He⁺, 0.54 bohr off the centre of a cavity of radius 0.6: a lower bound from the local energy, built term by term

An electron moves at distance a from a nucleus A of charge 2, fixed on the z axis at z = −0.27. Its distance from the point B on that axis at z = 0.27 is b, and a hard wall confines it to b ≤ 0.6. E is the ground-state energy. In atomic units
  H = −∇²/2 + V, with V = −2/a.
A large variational calculation gives E ≈ 9.8539 (computed). The task is to prove a lower bound without a basis set.

The configurations are |a − b| ≤ 0.54 ≤ a + b with b ≤ 0.6. Let c = (a² + b² − 0.2916)/(2ab), the cosine of the angle between the directions to A and B. The lowest state is unique and has no nodes, so it is a function of a and b. With Δ = ∇²,
  |∇a|² = 1, |∇b|² = 1, ∇a·∇b = c, Δa = 2/a, Δb = 2/b.

The local energy of φ = exp(−S) is
  W = Hφ/φ = V + ΔS/2 − |∇S|²/2.
For any state ψ of this form, integration by parts gives ⟨ψ|H − W|ψ⟩ = ∫|∇ψ − ψ∇φ/φ|²/2 ≥ 0, so E ≥ inf W (Barta's inequality). Here S must be finite inside the region. It may have cusps, but no kink across a surface, which would add a delta function to W. W is concave in the coefficients of S, so optimizing them is a convex problem with one constraint for each configuration, and only a few constraints are active. Adding a multiple of f to S changes W at the rate Δf/2 − ∇S·∇f. It can raise the best bound by at most its coefficient times the sum of these rates, weighted by the active constraints' Lagrange multipliers. Limits are for ε → 0⁺. Where W diverges, the constraint is that its leading coefficient is not negative, and the rates are those of that coefficient. The rates use the printed coefficients. Multipliers and optimized values are only computed. The multipliers add up to 1, apart from those where W diverges, and negligible ones are left out. “Proved” means that W ≥ the bound, with its denominators cleared, was verified rigorously for all configurations by Bernstein subdivision. Proved bounds are rounded down, and the gaps and their percentages come from the bounds and E as printed.

Start with S = αa + β ln(0.36 − b²), for which
  W = (α − 2)/a − α²/2 − 3β/(0.36 − b²) + 2αβbc/(0.36 − b²) − 2(β² + β)b²/(0.36 − b²)².
With β = −1 and α = 2, E ≥ 4.6 is proved, which leaves a gap of 5.3 to the computed E.
At the optimum, the active constraints are:
  (1) a = 0.84, b = 0.3 (on the axis, on the side of B): multiplier 1
  (2) a = 0.06, b = 0.6 − ε (at the wall, on the axis, on the side of A): ε²W → −β²/2 − β/2, multiplier 8.4
  (3) a = ε, b = 0.54 + ε (at A): εW → α − 2, multiplier 3
Constraint (1) lies on a = 0.54 + b, where
  W = 50(α − 2)/(27 + 50b) − 75β/(9 − 25b²) − 1250βb²/(9 − 25b²)² − (α − 50βb/(9 − 25b²))²/2.

Each new term comes from a scan of simple ones, with constants sized from the variational wave function. Every candidate in turn is added, with all the coefficients roughly optimized, and one is picked by how much of the gap it closes, with a penalty for a long Δf. The other candidates shown are sampled afterwards, favouring those that gain, but leaving out any that beat it or nearly tie. Pairs of the candidates shown are tried too, though some may be skipped. A pair is kept only if it looks clearly better than those tried that include the term picked and have no tiny coefficient. The search also tries dropping a term that it added earlier, or changing any constant in it. These tries are reported only when they are adopted.

Round 1. About 45 candidates are tried for a term γf, including these:
  f = ln(2.36 + a² − b²), Δf = −729/(59 + 25a² − 25b²)².
  f = a³b², Δf = 6a³ + 12ab² + 12a²bc.
  f = a²/(0.3 + a²), Δf = 6/(0.3 + a²) − 14a²/(0.3 + a²)² + 8a⁴/(0.3 + a²)³.
  f = b², Δf = 6.
  f = (a² − b²)², Δf = 1458/625.
  f = ab², Δf = 6a + 2b²/a + 4bc.
  f = a³, Δf = 12a.
With all the coefficients optimized again:
  f | rates at (1), (2), (3) | weighted sum | best γ | bound
  ln(2.36 + a² − b²) | −1.6, 0, 0 | −1.6 | −4.6 | 7.8
  a³b² | 1.2, 0, 0 | 1.2 | 0.16 | 4.8
  a²/(0.3 + a²) | −2.0, 0, 0 | −2 | −1.1 | 6.6
  b² | 0.47, 0, 0 | 0.47 | no gain (meaning under about 1% of what is left to gain)
  (a² − b²)² | −4.4, 0, 0 | −4.4 | −1.3 | 6.1
  ab² | 0.72, 0, 0.29 | 1.6 | 0.66 | 5.0
  a³ | −3.9, 0, 0 | −3.9 | −0.25 | 5.0
Keep ln(2.36 + a² − b²), so that S = αa + β ln(0.36 − b²) + γ ln(2.36 + a² − b²).
With γ = −4.6, β = −0.84 and α = 2.6, E ≥ 7.7 is proved, which leaves a gap of 2.2.
At the optimum, the active constraints are:
  (1) a = 0.576, b = 0.336 (on the side of B): multiplier 0.58
  (2) a = 0.7, b = 0.16 (on the axis, on the side of B): multiplier 0.4
  (3) a = 0.024, b = 0.564 (on the axis, on the side of A): multiplier 0.02
Constraint (3) lies on a = b − 0.54, where
  W = 50(α − 2)/(50b − 27) − 5000γ(50b − 27)²/(6629 − 2700b)² + 500000γb(50b − 27)/(6629 − 2700b)² − 12500000γb²/(6629 − 2700b)² − 75β/(9 − 25b²) − 1250βb²/(9 − 25b²)² − (α + 100γ(50b − 27)/(6629 − 2700b) − 5000γb/(6629 − 2700b) − 50βb/(9 − 25b²))²/2.

Round 2. About 45 candidates are tried for a term δf, including these:
  f = ab².
  f = b³, Δf = 12b.
  f = a/(1.36 − b²), Δf = 2/(a(1.36 − b²)) + 6a/(1.36 − b²)² + 4bc/(1.36 − b²)² + 8ab²/(1.36 − b²)³.
  f = a³b².
With all the coefficients optimized again:
  f | rates at (1), (2), (3) | weighted sum | best δ | bound
  ab² | 0.54, 2.0, 4.9 | 1.2 | 1.3 | 9.02
  b³ | 0.76, 0.83, −23 | 0.31 | 0.23 | 7.81
  a/(1.36 − b²) | 0.35, 1.0, 14 | 0.88 | 1.8 | 8.99
  a³b² | 0.54, 1.4, 0.032 | 0.87 | 0.99 | 8.40
Keep ab², so that S = αa + β ln(0.36 − b²) + γ ln(2.36 + a² − b²) + δab².
With δ = 1.3, γ = −2.5, β = −0.907 and α = 1.74, E ≥ 9 is proved, which leaves a gap of 0.85.
At the optimum, the active constraints are:
  (1) a = 0.61, b = 0.392 (on the side of B): multiplier 0.61
  (2) a = 0.46, b = 0.08 (between A and B): multiplier 0.33
  (3) a = 1.025, b = 0.485 (on the axis, on the side of B): multiplier 0.04
  (4) a = 0.016, b = 0.556 (on the axis, on the side of A): multiplier 0.02

Round 3. About 40 candidates are tried for a term ηf, including these:
  f = a²/(1 + a²), Δf = −2(a² − 3)/(1 + a²)³.
  f = b².
  f = b³.
  f = a²/(0.3 + a²).
  f = b²/(0.2 + a), Δf = 6/(0.2 + a) − 2b²/(a(0.2 + a)²) − 4bc/(0.2 + a)² + 2b²/(0.2 + a)³.
  f = a/(0.46 − b²), Δf = 2/(a(0.46 − b²)) + 6a/(0.46 − b²)² + 4bc/(0.46 − b²)² + 8ab²/(0.46 − b²)³.
One more from the sample is left out, because its weighted sum of rates is unreliable.
With all the coefficients optimized again:
  f | rates at (1), (2), (3), (4) | weighted sum | best η | bound
  a²/(1 + a²) | −1.0, 1.4, −4.4, 2.3 | −0.28 | −0.20 | 9.05
  b² | −1.1, 3.0, −6.3, −23 | −0.39 | −0.067 | 9.03
  b³ | −0.045, 0.48, −3.8, −18 | −0.38 | −0.072 | 9.04
  a²/(0.3 + a²) | −2.0, 1.3, −3.2, 7.5 | −0.77 | −0.51 | 9.21
  b²/(0.2 + a) | −1.3, 5.0, −4.3, −360 | −6.5 | −0.039 | 9.09
  a/(0.46 − b²) | 5.3, 10, −61, 300 | 10 | 0.015 | 9.10
Keep a²/(0.3 + a²), so that S = αa + β ln(0.36 − b²) + γ ln(2.36 + a² − b²) + δab² + ηa²/(0.3 + a²).
With η = −0.5, δ = 1, γ = −3, β = −0.9 and α = 2.36, E ≥ 9.18 is proved, which leaves a gap of 0.67.
At the optimum, the active constraints are:
  (1) a = 0.457, b = 0.298 (on the side of B): multiplier 0.76
  (2) a = 0.977, b = 0.437 (on the axis, on the side of B): multiplier 0.17
  (3) a = 0.666, b = 0.385 (on the side of B): multiplier 0.06
  (4) a = 0.027, b = 0.567 (on the axis, on the side of A): multiplier 0.01

Round 4. About 40 candidates are tried for a term ζf, including these:
  f = a/(0.46 − b²).
  f = ab, Δf = 2a/b + 2b/a + 2c. It makes εW → 27ζ/50 at a = 0.54 + ε, b = ε, so ζ ≥ 0.
  f = b²/(0.2 + a)², Δf = 6/(0.2 + a)² − 4b²/(a(0.2 + a)³) − 8bc/(0.2 + a)³ + 6b²/(0.2 + a)⁴.
  f = ab⁴, Δf = 20ab² + 2b⁴/a + 8b³c.
  f = a³.
With all the coefficients optimized again:
  f | rates at (1), (2), (3), (4) | weighted sum | best ζ | bound
  a/(0.46 − b²) | 11, −11, 5.7, 73 | 7.6 | 0.026 | 9.38
  ab | 0.58, −6.0, −1.8, 3.8 | −0.65 | no gain
  b²/(0.2 + a)² | 3.3, −1.6, −0.91, −800 | −5.8 | −0.0065 | 9.23
  ab⁴ | 0.27, −0.24, 0.31, 0.86 | 0.19 | 0.70 | 9.32
  a³ | 2.2, −14, −0.48, 0.095 | −0.74 | no gain
Keep a/(0.46 − b²), so that S = αa + β ln(0.36 − b²) + γ ln(2.36 + a² − b²) + δab² + ηa²/(0.3 + a²) + ζa/(0.46 − b²).
With ζ = 0.027, η = −0.7, δ = 0.67, γ = −3.35, β = −0.89 and α = 2.67, E ≥ 9.36 is proved, which leaves a gap of 0.49.
At the optimum, the active constraints are:
  (1) a = 0.432, b = 0.31 (on the side of B): multiplier 0.673
  (2) a = 0.76, b = 0.35 (on the side of B): multiplier 0.3
  (3) a = 1.085, b = 0.545 (on the axis, on the side of B): multiplier 0.02
  (4) a = 0.03, b = 0.57 (on the axis, on the side of A): multiplier 0.007

Round 5. About 35 candidates are tried for a term κf, including these:
  f = a³b².
  f = a²/(0.1 + a²), Δf = 6/(0.1 + a²) − 14a²/(0.1 + a²)² + 8a⁴/(0.1 + a²)³.
  f = ab. It makes εW → 27κ/50 at a = 0.54 + ε, b = ε, so κ ≥ 0.
  f = b⁶, Δf = 42b⁴.
With all the coefficients optimized again:
  f | rates at (1), (2), (3), (4) | weighted sum | best κ | bound
  a³b² | 0.28, 0.68, −37, 0.031 | −0.35 | −0.38 | 9.45
  a²/(0.1 + a²) | −0.31, −1.3, −2.6, 9.3 | −0.59 | −0.23 | 9.47
  ab | 0.49, −1.2, −28, −0.17 | −0.59 | no gain
  b⁶ | 0.14, 0.18, −3.7, −10 | 0.0042 | no gain
Keep a²/(0.1 + a²), so that S = αa + β ln(0.36 − b²) + γ ln(2.36 + a² − b²) + δab² + ηa²/(0.3 + a²) + ζa/(0.46 − b²) + κa²/(0.1 + a²).
With κ = −0.2, ζ = 0.03, η = −0.5, δ = 0.7, γ = −3.45, β = −0.884 and α = 2.6, E ≥ 9.44 is proved, which leaves a gap of 0.41.

So far, S = 2.6a − 0.884 ln(0.36 − b²) − 3.45 ln(2.36 + a² − b²) + 0.7ab² − 0.5a²/(0.3 + a²) + 0.03a/(0.46 − b²) − 0.2a²/(0.1 + a²)
gives E ≥ 9.44. The gap is 7.9% of the first one. Optimized, all the terms give 9.47, and leaving out one that was added earlier would give:
  without ln(2.36 + a² − b²): 7.1
  without ab²: 9.01
  without a²/(0.3 + a²): 9.38
  without a/(0.46 − b²): 9.23

The search went further. Those steps are left out, as each gained little or was not proved, but they did lead to a better bound. The best one proved is E ≥ 9.51, which leaves a gap of 0.34, and comes from
  S = 2.74a − 0.8603 ln(0.36 − b²) − 3.7 ln(2.36 + a² − b²) + 0.6ab² − 0.53a²/(0.3 + a²) + 0.034a/(0.46 − b²) − 0.25a²/(0.1 + a²) + 0.3b⁴.